He⁺ in a spherical cavity with a harmonic potential: Temple and Lehmann bounds

In atomic units, H = −½∇² − 2/r + 8r² acts in the 3D continuum region r < 0.5, with ψ = 0 at r = 0.5. Enclose E, the second level with ℓ = 1. Levels are counted within that sector.

Bounds, including intermediate ones, are rounded outwards (lower ones down, upper ones up). Gaps and percentages come from the printed numbers.

If E < ρ ≤ E₃, the third level, then (H − E)(H − ρ) ≥ 0. That gives Temple's E ≥ ⟨H⟩ − variance/(ρ − ⟨H⟩) whenever ⟨H⟩ < ρ. The term 8r² is at least 0. Removing the wall at r = 0.5 lowers every level, to the Coulomb level n = 1 + 3 = 4, so E₃ ≥ −2²/(2·4²) = −0.1250. A share 0.046 of the kinetic energy holds −2/r above its level n = 2, −0.5/0.046. The other 0.954 sees the empty cavity, whose third level exceeds 237.7, so E₃ ≥ 0.954·237.7 − 0.5/0.046 ≥ 215.8. The tangent 2/r ≤ (11/32)/r² + 32/11 turns the empty cavity's Bessel order 3/2 into 5/4. That function's third positive zero exceeds 10.54, so E₃ ≥ 10.54²/0.5 − 32/11 ≥ 219.2. Rounding down, take ρ = 219.

Put r = ½x and write the radial function as r f(x). On 0 < x < 1,
  Hf = [−2x f″ − 8f′ − (4 − 2x³)f]/x.
The measure is x⁴ dx, and f needs f(1) = 0. The first four basis functions are
  f₁ = 1 − x,  Hf₁ = 4/x + 4 + 2x² − 2x³
  f₂ = x − x²,  Hf₂ = −8/x + 16 + 4x + 2x³ − 2x⁴
  f₃ = x² − x³,  Hf₃ = −20 + 32x + 4x² + 2x⁴ − 2x⁵
  f₄ = x³ − x⁴,  Hf₄ = −36x + 52x² + 4x³ + 2x⁵ − 2x⁶
i, j | ⟨fᵢ, fⱼ⟩ | ⟨fᵢ, Hfⱼ⟩ | ⟨Hfᵢ, Hfⱼ⟩
1, 1 | 1/105 | 43/126 | 8518/495
1, 2 | 1/168 | 59/252 | 8198/495
2, 2 | 1/252 | 263/1386 | 298082/15015
1, 3 | 1/252 | 169/990 | 147332/9009
2, 3 | 1/360 | 533/3465 | 960956/45045
3, 3 | 1/495 | 12079/90090 | 1093328/45045
1, 4 | 1/360 | 901/6930 | 732442/45045
2, 4 | 1/495 | 1894/15015 | 110818/5005
3, 4 | 1/660 | 5224/45045 | 1570567/60060
4, 4 | 1/858 | 523/5005 | 6339253/218790

The 2×2 secular equation 33ε² − 5228ε + 138900 = 0 has roots 33.765 and 124.66 (rounded up), so E ≤ 124.66. Lehmann's vector, which maximizes the Temple bound, is near
  f = 3f₁ − 4f₂ = 3 − 7x + 4x²,
  Hf = 44/x − 52 − 16x + 6x² − 14x³ + 8x⁴,
with ⟨H⟩ = 3385/44 ≈ 76.9 and variance 5899. Subtracting 5899/142.1 ≈ 41.5 gives E ≥ 35.4.
The 3×3 secular equation ε³ − 425.3986ε² + 44749.59ε − 1.061826e6 ≈ 0 has roots 33.629, 113.45 and 278.33 (rounded up), so E ≤ 113.45. Lehmann's vector is near
  f = 7f₁ − 18f₂ + 10f₃ = 7 − 25x + 28x² − 10x³,
  Hf = 172/x − 460 + 248x + 54x² − 50x³ + 56x⁴ − 20x⁵,
with ⟨H⟩ = 102055/897 ≈ 113.77 and variance 973.0. Subtracting 973.0/105.2 ≈ 9.25 gives E ≥ 104.52.
The 4×4 secular equation ε⁴ − 907.1648ε³ + 240058.7ε² − 2.107003e7 ε + 4.702142e8 ≈ 0 has roots 33.618, 110.92, 242.40 and 520.24 (rounded up), so E ≤ 110.92. Lehmann's vector is near
  f = 7f₁ + 5f₂ − 48f₃ + 33f₄ = 7 − 2x − 53x² + 81x³ − 33x⁴,
  Hf = −12/x + 1068 − 2704x + 1538x² + 128x³ − 106x⁴ + 162x⁵ − 66x⁶,
with ⟨H⟩ = 1135902/10147 ≈ 111.94 and variance 256.7. Subtracting 256.7/107.1 ≈ 2.40 gives E ≥ 109.54.

More polynomials close the gap, which is given relative to Δ = E₃ − E ≈ 117:
functions | Ritz upper | Temple with Ritz's vector | Lehmann lower | gap/Δ | seconds
2 | 125 | 31 | 35 | 0.77 | 0.002
3 | 113.5 | 102.8 | 104.8 | 0.074 | 0.003
4 | 111.0 | 106.3 | 109.7 | 0.011 | 0.004
5 | 110.62 | 110.33 | 110.50 | 0.0010 | 0.006
7 | 110.58967 | 110.58806 | 110.58890 | 6.6e-6 | 0.009
9 | 110.5896107 | 110.5896076 | 110.5896092 | 1.3e-8 | 0.01

The lower bound that each floor gives, with four functions (the last is min Hψ/ψ for a polynomial with two nodes):
floor | ρ | Lehmann
free atom | −0.125 | no bound
shared kinetic energy | 215.8 | 109.64
inverse-square tangent | 219.2 | 109.72
local energy | 227 | 109.87
At ρ = 219, raising the lower bound from 109.7 to 110.5896092 closes 68% of the 4-function gap.

Local-energy bounds on the same level as the outer wall moves:
outer wall's r | lower | upper
0.35 | 230.43 | 230.44
0.45 | 137.41 | 137.42
0.5 | 110.58 | 110.59
0.65 | 64.50 | 64.51